Ground-state bootstrap of two coupled Kerr oscillators with one- and two-photon driving

Bosonic modes a and b have, with no cut-off on the number of quanta,
  H = a†²a² + a†a + 0.25(a†² + a²) + b†²b² + b†b − 0.5(b† + b) + (a†b + b†a).
Bound its lowest eigenvalue E₀ on both sides.

Bounds, including derived ones, are rounded outwards (lower ones down, upper ones up). Widths and growth factors come from the printed numbers, and keep two significant digits.

Means are taken in a ground state, averaged over complex conjugation, so they are real. The equations of motion are
  [a, H] = 2a†a² + 0.5a† + a + b
  [b, H] = 2b†b² + a + b − 0.5
Stationarity, ⟨[O, H]⟩ = 0, gives
  O = a: 2⟨a†a²⟩ + 1.5⟨a⟩ + ⟨b⟩ = 0
  O = b: 2⟨b†b²⟩ + ⟨a⟩ + ⟨b⟩ − 0.5 = 0
  O = a²: 4⟨a†a³⟩ + 4⟨a²⟩ + ⟨a†a⟩ + 2⟨ab⟩ + 0.5 = 0
  O = a†b: −2⟨a†b†a²⟩ + 2⟨b†²ab⟩ + ⟨a†a⟩ − 0.5⟨ab⟩ − ⟨b†b⟩ − 0.5⟨a⟩ = 0
  O = ab: 2⟨a†a²b⟩ + 2⟨b†ab²⟩ + ⟨a²⟩ + 2⟨ab⟩ + 0.5⟨b†a⟩ + ⟨b²⟩ − 0.5⟨a⟩ = 0
No operator lowers the ground energy, so ⟨O†[H, O]⟩ ≥ 0:
  O = a: −2⟨a†²a²⟩ − 0.5⟨a²⟩ − ⟨a†a⟩ − ⟨b†a⟩ ≥ 0
  O = a†: 2⟨a†²a²⟩ + 0.5⟨a²⟩ + 5⟨a†a⟩ + ⟨b†a⟩ + 1 ≥ 0
  O = b: −2⟨b†²b²⟩ − ⟨b†a⟩ − ⟨b†b⟩ + 0.5⟨b⟩ ≥ 0
  O = b†: 2⟨b†²b²⟩ + ⟨b†a⟩ + 5⟨b†b⟩ − 0.5⟨b⟩ + 1 ≥ 0
  O = a†a: −⟨a²⟩ − ⟨b†a⟩ ≥ 0
  O = a†b: 2⟨a†²b†a²b⟩ − 2⟨a†b†²ab²⟩ − ⟨a†b†a²⟩ + 0.5⟨b†a²b⟩ + 4⟨a†b†ab⟩ + ⟨b†²ab⟩ − 2⟨b†²b²⟩ + 0.5⟨a†ab⟩ − ⟨b†a⟩ + 0.5⟨b⟩ ≥ 0

For a short certificate, H equals −0.57 + v†Gv, where the positive pivots of G's Gaussian elimination show that it is a sum of squares:
  v = (b², a², b†b, b, a, b†, a†, 1), G = [0.653, 0, 0, −0.315, 0, 0, 0, 0.094; 0, 1, 0, 0, 0, 0, 0, 0.14; 0, 0, 0.347, 0.4043, 0.096, −0.0893, −0.096, −0.399; −0.315, 0, 0.4043, 1.4274, 0.974, −0.094, 0.0144, −0.513; 0, 0, 0.096, 0.974, 0.9529, −0.0144, 0.11, −0.111; 0, 0, −0.0893, −0.094, −0.0144, 0.0236, 0.026, 0.1023; 0, 0, −0.096, 0.0144, 0.11, 0.026, 0.0471, 0.111; 0.094, 0.14, −0.399, −0.513, −0.111, 0.1023, 0.111, 0.4993], pivots ≈ 0.65, 1.0, 0.35, 0.80, 0.0023, 4.0×10⁻⁴, 4.9×10⁻⁵, 0.0039
So E₀ ≥ −0.57.

By themselves, squares O†O with O above degree 2 add nothing, since their leading terms can't cancel. They count in the rows that impose both ⟨O†O⟩ ≥ 0 and ⟨O†[H, O]⟩ ≥ 0. The table has the least and greatest ⟨H⟩ that the constraints allow, for all O up to a degree, from exactly checked semidefinite duals. The width between them is relative to 0.162, the best upper bound's gain over the best coherent state, whose energy is about −0.346.

constraints | free moments | lower | upper | width | seconds
squares only | 37 | −0.5095 | none | — | 0.05
both, degree 2 | 51 | −0.5095 | −0.403 | 0.66 | 0.1
both, degree 3 | 120 | −0.50798822 | −0.507977 | 6.9×10⁻⁵ | 2
both, degree 4 | 228 | −0.507988058 | −0.507988057 | 6.2×10⁻⁹ | 28

A trial state with 30 oscillator states a mode gives E₀ ≤ −0.507988057. With constraints left out at degree 3, each bound's distance from the opposite end of the best interval, [−0.507988058, −0.507988057], grows by the factor in brackets:

restriction | lower | upper
O above degree 2 only annihilates | −0.50810 (×690) | −0.5055 (×230)
O above degree 2 has at most one creation operator | −0.508004 (×98) | −0.5065 (×130)
no O above degree 2 mixes modes | −0.50810 (×690) | −0.5060 (×180)
⟨O†[H, O]⟩ ≥ 0 only to degree 2, stationarity kept | −0.5079891 (×6.4) | −0.50736 (×57)
⟨O†O⟩ only to degree 2 | −0.50819 (×1200) | −0.5050 (×270)

With ⟨H⟩ at most the trial state's energy, the constraints bound other means, beside uncertified values.

mean of | certified at degree 3 | an optimum with squares only
a†a | [0.28521, 0.28522] | 0.29
b†b | [0.45779, 0.45780] | 0.46
a†²a² | [0.01786, 0.01787] | 0.018
a† + a | [−0.79949, −0.79948] | −0.80
a†² + a² | [−0.18277, −0.18275] | −0.19
a†b + b†a | [−0.68540, −0.68539] | −0.70
a†b† + ab | [−0.17944, −0.17943] | −0.17
a†b†ab | [0.04885, 0.04887] | 0.063

The best coherent state, rounded to a = −0.3 and b = 0.5, gives E₀ ≤ −0.344. On the Fock states |0, 0⟩, |0, 1⟩, |0, 2⟩, |1, 0⟩, |1, 1⟩,
  H = [0, −0.5, 0, 0, 0; −0.5, 1, −0.5√2, 1, 0; 0, −0.5√2, 4, 0, √2; 0, 1, 0, 1, −0.5; 0, 0, √2, −0.5, 2],
and the vector (1, 0.96, 0.24, −0.75, −0.29) gives E₀ ≤ −0.478. The ratio ⟨a†²a²⟩/⟨a†a⟩² is in [0.2195, 0.2197], so the number distribution is narrower than Poisson's. The variance of a + a† is in [0.7484, 0.7486], below the vacuum's 1. The covariance of a†a and b†b is negative, in [−0.08173, −0.08169].